LiHe⁴⁺ at a bond length of 4, 4dδ state: a lower bound for an excited state, by cutting at its nodes

An electron moves around two fixed nuclei on the z axis: A, of charge 3, at z = −2, and B, of charge 2, at z = 2. Its distances are a from A and b from B. In atomic units, without the constant Coulomb energy between A and B,
  H = −∇²/2 + V, with V = −3/a − 2/b.
Use the prolate spheroidal coordinates λ = (a + b)/4 and μ = (a − b)/4, and let p = λ² − μ², so that λ ≥ 1, −1 ≤ μ ≤ 1 and V = μ/(2p) − 5λ/(2p). The eigenfunctions with angular momentum 2 about the axis can be taken to be (x + iy)² times a function of λ times a function of μ. E is the energy of the one with one node in λ and no nodes in μ, named here by its united-atom limit. Numerically, E ≈ −0.586987 (computed). The task is to prove E ≥ −0.588 without a basis set.

With the factor (x + iy)² taken out, 8p(H + 0.588) acts as the sum of
  L = −(λ² − 1)∂²/∂λ² − 6λ∂/∂λ + 4.704λ² − 20λ and
  M = −(1 − μ²)∂²/∂μ² + 6μ∂/∂μ + 4μ − 4.704μ².
Let F be L's eigenvalue with one node, and G be M's with no nodes. If −0.588 is replaced by a higher energy, F + G falls, because p > 0, and it vanishes at E. So the claim is that F + G ≥ 0. Numerically F ≈ 1.2535 and G ≈ −1.2084, so the two lower bounds can afford to lose 0.0451 between them.

To bound an eigenvalue with n nodes, cut the range at any n points. Vanishing there is n conditions, so by the min–max principle the eigenvalue is at least the lowest of the pieces' own lowest eigenvalues, for functions that vanish at the cuts. Nothing is lost if the cuts are at the true nodes. By Barta's inequality, a piece's lowest eigenvalue is at least the infimum of w = Lφ/φ, or Mφ/φ, for any smooth φ that is positive inside it. Take φ to be exp(−S) times a factor that vanishes at the cuts, with separate coefficients in S on each piece. The terms to try are drawn at random from a short list. They are judged by the total over the pieces, since moving the cuts can share out a gain. Optimized values are only computed. The losses come from the printed numbers, as does the final percentage, which is rounded up.

A hydrogen-like 4d orbital with this energy has its radial node at r ≈ 2.77. At that distance from the axis in the midplane, λ = √(1 + 0.25r²), so first cut at λ = 1.7. With only λ in S, some piece has no bound (computed), so include ln(λ) too.
On 1 ≤ λ ≤ 1.7, with φ = (1.7 − λ) exp(−αλ − β ln(λ)),
  w = −β(λ² − 1)/λ² + 6β + (6α − 20)λ + 4.704λ² − 2β(λ² − 1)/(λ(1.7 − λ)) − 2α(λ² − 1)/(1.7 − λ) + 6λ/(1.7 − λ) − (β/λ + α)²(λ² − 1).
The best choice is α ≈ 2.79 and β ≈ −0.310, for which inf w ≈ 8.2.
On λ ≥ 1.7, with φ = (λ − 1.7) exp(−αλ − β ln(λ)),
  w = −β(λ² − 1)/λ² + 6β + (6α − 20)λ + 4.704λ² + 2β(λ² − 1)/(λ(λ − 1.7)) + 2α(λ² − 1)/(λ − 1.7) − 6λ/(λ − 1.7) − (β/λ + α)²(λ² − 1).
The best choice is α ≈ 1.39 and β ≈ 2.23, for which inf w ≈ −5.2.

μ needs no cut.
On −1 ≤ μ ≤ 1, with φ = exp(−αμ),
  w = −α²(1 − μ²) + (4 − 6α)μ − 4.704μ².
The best choice is α ≈ 0.667, for which inf w ≈ −4.7.

Round 1. The bounds lose 6.5 on F and 3.5 on G, so work on F. The lowest piece is λ ≥ 1.7. A piece's level rises as it shrinks, so adjust the cut numerically, towards equal bounds. Rounded, the new cut is at λ = 2.038, and inf w on the pieces is 1.2266 and 1.2280.

Round 2. The bounds lose 0.027 on F and 3.5 on G, so work on G. The best S is about 0.667μ, for which w is −3.9, −1.5, −0.4, −1.1 and −3.2 at μ = −0.9, −0.5, 0, 0.4 and 0.8. Try another term in S:
  term | inf w
  ln(2 + μ) | −1.732
  1/(2 − μ) | −1.429
  ln(1 + μ²) | −1.578
Keep 1/(2 − μ), so that S = αμ + β/(2 − μ).

Round 3. The bounds lose 0.027 on F and 0.22 on G, so work on G. The best S is about 1.624μ − 3.7/(2 − μ), for which w is −1.34, −1.23, −1.41, −1.13 and 2.86 at μ = −0.9, −0.5, 0, 0.4 and 0.8. Try another term in S:
  term | inf w
  1/(2 + μ) | −1.2832
  ln(1 + μ²) | −1.4231
  ln(2 − μ) | −1.2185
  μ² | −1.2330
  μ⁶ | −1.3524
Keep ln(2 − μ), so that S = αμ + β/(2 − μ) + γ ln(2 − μ).

The bounds are now about 1.2266 and −1.2185, whose sum is safely positive. So it is enough to prove F ≥ 1.223 and G ≥ −1.223. On each piece, try subsets of the terms, and keep the fewest that leave room for rounding. Round their coefficients one at a time, optimizing the rest again. With these rounded coefficients, each piece's inequality is one for a polynomial on an interval, and is proved by Bernstein subdivision:
  1 ≤ λ ≤ 2.038: φ = (2.038 − λ) exp(−S) with S = 2.06λ − 0.27 ln(λ) gives w ≥ 1.223
  λ ≥ 2.038: φ = (λ − 2.038) exp(−S) with S = 2.131λ − 0.39 ln(λ) gives w ≥ 1.223
  −1 ≤ μ ≤ 1: φ = exp(−S) with S = 2.571μ + 2.2/(2 − μ) + 4.7 ln(2 − μ) gives w ≥ −1.223
Hence F + G ≥ 0, and E ≥ −0.588, which is within 0.18% of the computed E.